Random pinning in a harmonic simple cubic lattice: the zero-point energy

Atoms of mass 1 on the infinite simple cubic lattice have one displacement x each. A site has 6 neighbours. A bond costs ½K(x_i − x_j)², with K = 1, and each site has a tether x². Independently, with probability 1/2, each tether has its stiffness multiplied by 4.
Bound the quantum ground-state energy per atom, e, with ħ = 1.

Bounds and ranges, including those in percent, are rounded outwards (lower ends down, upper ends up). Gaps and other percentages come from the printed bounds.

Let ξ = 1 or 4 be the factor on a tether's stiffness, so that ξ_k = ⟨ξᵏ⟩ = 5/2, 17/2, 65/2, 257/2. With D the force-constant matrix in mass-weighted coordinates, e = ½ tr √D per atom. This is 1.396150 to 1.396151 if every ξ = 1, and 1.863488 to 1.863489 if every ξ = 4. It is jointly concave in the ξ's and, as a trace norm, jointly convex in their square roots. By Jensen's inequality, the uniform crystal with ξ = 5/2 gives e ≤ 1.6476, and that with ξ = 9/4 = ⟨√ξ⟩² gives e ≥ 1.6086. Raising one ξ lowers D^(−1/2), and with it the slope of e in any other, so e is also concave in the probability. Two pure domains thus give e ≥ 1/2 × 1.396150 + 1/2 × 1.863488 ≥ 1.6298.

At most μ₀ = 1 mode per atom can have ω > 0. The moments μ_k = tr Dᵏ per atom are sums over closed walks on the atoms. Staying has the weight (6 + 2ξ)/m, and stepping along a bond −K/m. Using one tether j times brings a factor ξ_j:
μ₁ = 6 + 2ξ₁ = 11
μ₂ = 42 + 24ξ₁ + 4ξ₂ = 136
μ₃ = 324 + 252ξ₁ + 72ξ₂ + 8ξ₃ = 1826
μ₄ = 2682 + 2592ξ₁ + 960ξ₂ + 48ξ₁² + 192ξ₃ + 16ξ₄ = 25918

Now 2e sums ω over the modes, and μ_k sums ω²ᵏ. By Hölder's inequality, e ≤ ½√(μ₀μ₁) ≤ 1.6584 and e ≥ ½√(μ₁³/μ₂) ≥ 1.5641. Polynomials that are nonnegative for ω ≥ 0 and have no odd power beyond ω, summed over the modes, do better:
(ω − 3)²(ω − 4)²(ω² + 14ω + 61) = ω⁶ − 62ω⁴ + 2245ω² − 8232ω + 8784 ≥ 0, so 16464e ≤ 8784μ₀ + 2245μ₁ − 62μ₂ + μ₃, or e ≤ 1.6323.
ω(ω − 3)²(ω − 4)²(61ω³ + 854ω² + 4309ω + 8232) = 61ω⁸ − 3194ω⁶ + 64621ω⁴ − 762480ω² + 1185408ω ≥ 0, so 2370816e ≥ 762480μ₁ − 64621μ₂ + 3194μ₃ − 61μ₄, or e ≥ 1.6239.

Such polynomials with n double roots need the moments up to μ_2n, and the best roots are Gauss nodes. The moments are exact, from an expansion in the fluctuations of ξ with the listed number of terms.
n | μ_2n/μ_(2n−1) | terms | e ≥ | e ≤ | gap/upper bound | seconds from n − 1 to n
2 | 14.2 | 38 | 1.6251 | 1.6316 | 0.40% | 0.002
3 | 15.1 | 154 | 1.62985 | 1.63069 | 0.052% | 0.004
4 | 15.7 | 596 | 1.630495 | 1.630600 | 0.0064% | 0.007
5 | 16.1 | 2260 | 1.630576 | 1.630593 | 0.0010% | 0.01
6 | 16.4 | 8445 | 1.630589 | 1.630592 | 0.00018% | 0.04
In all, 1.630589 ≤ e ≤ 1.630592.

The random mixture lies 0.047% to 0.048% above two pure domains. At other probabilities, with n = 9:
probability | μ₁ | μ₂ | e ≥ | e ≤ | excess over domains
0.1 | 8.6 | 83.2 | 1.443175 | 1.443176 | 0.020% to 0.021%
0.25 | 9.5 | 103 | 1.513580 | 1.513581 | 0.039% to 0.040%
0.75 | 12.5 | 169 | 1.747218 | 1.747219 | 0.032% to 0.033%
0.9 | 13.4 | 188.8 | 1.817021 | 1.817022 | 0.014% to 0.015%